The lowest band of a two-dimensional electron in a reversing magnetic field

H = −∂²/∂x² + (−i∂/∂y − A(x))² + V(x) acts in the continuum plane. The field B = A′ is 2 for x < 0, −0.5 for 0 < x < 2, 1 for 2 < x < 2.5 and 1 for x > 2.5, and A(0) = 0. V is −0.5 for 2 < x < 2.5, and otherwise 0. Enclose E, the bottom of the spectrum.

Bounds are rounded outwards (lower ones down, upper ones up), and the least values of G and the parabolas' minima are rounded down. Gaps come from the printed numbers.

Here A = 2x, −½x, x − 3 and x − 3 in turn. For ψ = e^(iky)f(x), the potential for f is (A − k)² + V, with lowest level E(k). The commutator of the two velocities gives H ≥ B + V ≥ −0.5. Keeping some kinetic energy, H ≥ −0.84∂²/∂x² + 0.4B + V, a potential with steps 0.8, −0.2, −0.1 and 0.4 whose spectrum starts above 0.168.

From above, take f = 27 + 12x − 4x² on −1.5 < x < 4.5, and 0 elsewhere.
x | ∫f² | ∫f′² | ∫Af² | ∫A²f²
−1.5 to 0 | 4293/10 | 504 | −7047/20 | 31347/70
0 to 2 | 11402/5 | 224/3 | −18407/15 | 29258/35
2 to 2.5 | 5671/10 | 56/3 | −17181/40 | 94379/280
2.5 to 4.5 | 4352/5 | 1664/3 | 896/15 | 5312/35
The best k is ⟨A⟩ ≈ −0.4700, with energy 0.2778 + 0.4274 − 0.2209 − 0.0684 (the last from V), so E ≤ 0.416.

At k = −0.5, for any continuous F, expanding ∫(f′ + Ff)² ≥ 0 bounds E(k) by the least of G = F′ − F² + (A + 0.5)² + V.
x | F | G | least
below −0.5 | −0.4 + 1.4x | 1.49 + 3.12x + 2.04x² | 0.297
−0.5 to −0.25 | −0.48 + 1.24x | 1.2596 + 3.1904x + 2.4624x² | 0.280
−0.25 to 0 | −0.57 + 0.88x | 0.8051 + 3.0032x + 3.2256x² | 0.255
0 to 0.25 | −0.57 + 0.36x | 0.2851 − 0.0896x + 0.1204x² | 0.270
0.25 to 0.5 | −0.57 + 0.36x | 0.2851 − 0.0896x + 0.1204x² | 0.268
0.5 to 0.75 | −0.57 + 0.36x | 0.2851 − 0.0896x + 0.1204x² | 0.270
0.75 to 1 | −0.57 + 0.36x | 0.2851 − 0.0896x + 0.1204x² | 0.285
1 to 1.25 | −0.53 + 0.32x | 0.2891 − 0.1608x + 0.1476x² | 0.275
1.25 to 1.5 | −0.48 + 0.28x | 0.2996 − 0.2312x + 0.1716x² | 0.278
1.5 to 1.75 | −0.36 + 0.2x | 0.3204 − 0.356x + 0.21x² | 0.258
1.75 to 2 | −0.22 + 0.12x | 0.3216 − 0.4472x + 0.2356x² | 0.260
2 to 2.25 | −1.5 + 0.76x | 4.26 − 2.72x + 0.4224x² | 0.278
2.25 to 2.5 | −1.95 + 0.96x | 2.9075 − 1.256x + 0.0784x² | 0.257
2.5 to 2.75 | −0.95 + 0.56x | 5.9075 − 3.936x + 0.6864x² | 0.274
2.75 to 3 | −0.95 + 0.56x | 5.9075 − 3.936x + 0.6864x² | 0.264
3 to 3.25 | −0.95 + 0.56x | 5.9075 − 3.936x + 0.6864x² | 0.277
3.25 to 3.5 | −0.69 + 0.48x | 6.2539 − 4.3376x + 0.7696x² | 0.285
above 3.5 | −2.51 + x | 0.9499 + 0.02x | 1.019
So E(−0.5) ≥ 0.255, against an uncertified estimate of 0.338.

Outside −5 ≤ k ≤ 4, |A − k| ≥ 4 for 0 ≤ x ≤ 2.5. Any zero of A − k then has 2.5 magnetic lengths of uniform field on each side. Cut out with Neumann ends, that oscillator starts above 0.98|B|, and the potential is higher everywhere else, so E(k) ≥ 0.98. In between, E(k) − k² is a minimum of functions linear in k, so it's concave and lies above its chords. Fine step potentials bound E(k) at each node:
k | E(k) ≥ | parabola below E back to the last node (rounded) | its minimum
−5 | 1.999 | – | –
−3.5 | 1.999 | k² + 8.5000k + 19.4990 | 1.436 at −4.25
−2 | 1.854 | k² + 5.4033k + 8.6607 | 1.361 at −2.70
−0.7 | 0.364 | k² + 1.5538k + 0.9617 | 0.358 at −0.78
−0.5 | 0.338 | k² + 1.0700k + 0.6230 | 0.336 at −0.54
0 | 0.546 | k² + 0.9160k + 0.5460 | 0.336 at −0.46
0.9 | 0.978 | k² − 0.4200k + 0.5460 | 0.501 at 0.21
2 | 0.999 | k² − 2.8809k + 2.7608 | 0.685 at 1.44
3 | 0.999 | k² − 5.0000k + 6.9990 | 0.749 at 2.50
4 | 0.999 | k² − 7.0000k + 12.9990 | 0.749 at 3.50
The weakest stretch, −0.5 to 0, gives E ≥ 0.336.

Finite elements at k = −0.523 give E ≤ 0.337834. Adding nodes where the bound is weakest, with each E(k) bounded to five places:
nodes | weakest k | lower | gap/max abs(B) | seconds
2 | −0.44 | −19 | 9.7 | 1
4 | 1.94 | −3.3 | 1.8 | 2
7 | 3.00 | −0.01 | 0.17 | 3
11 | −0.53 | 0.33702 | 4.1e-4 | 4
13 | −0.52 | 0.337784 | 2.5e-5 | 5
With 13 nodes, the parabolas stay above the unrounded upper bound outside [−0.54, −0.5], so any minimizing k lies there.

At k = −0.523, ⟨x⟩ ≈ 1.50, ⟨(A − k)²⟩ ≈ 0.151 and E″ ≈ 1.7, and the regions hold 0.0720, 0.5997, 0.1630 and 0.1653 of the state (uncertified). The band dips at least 0.662 below the bulk Landau level 1.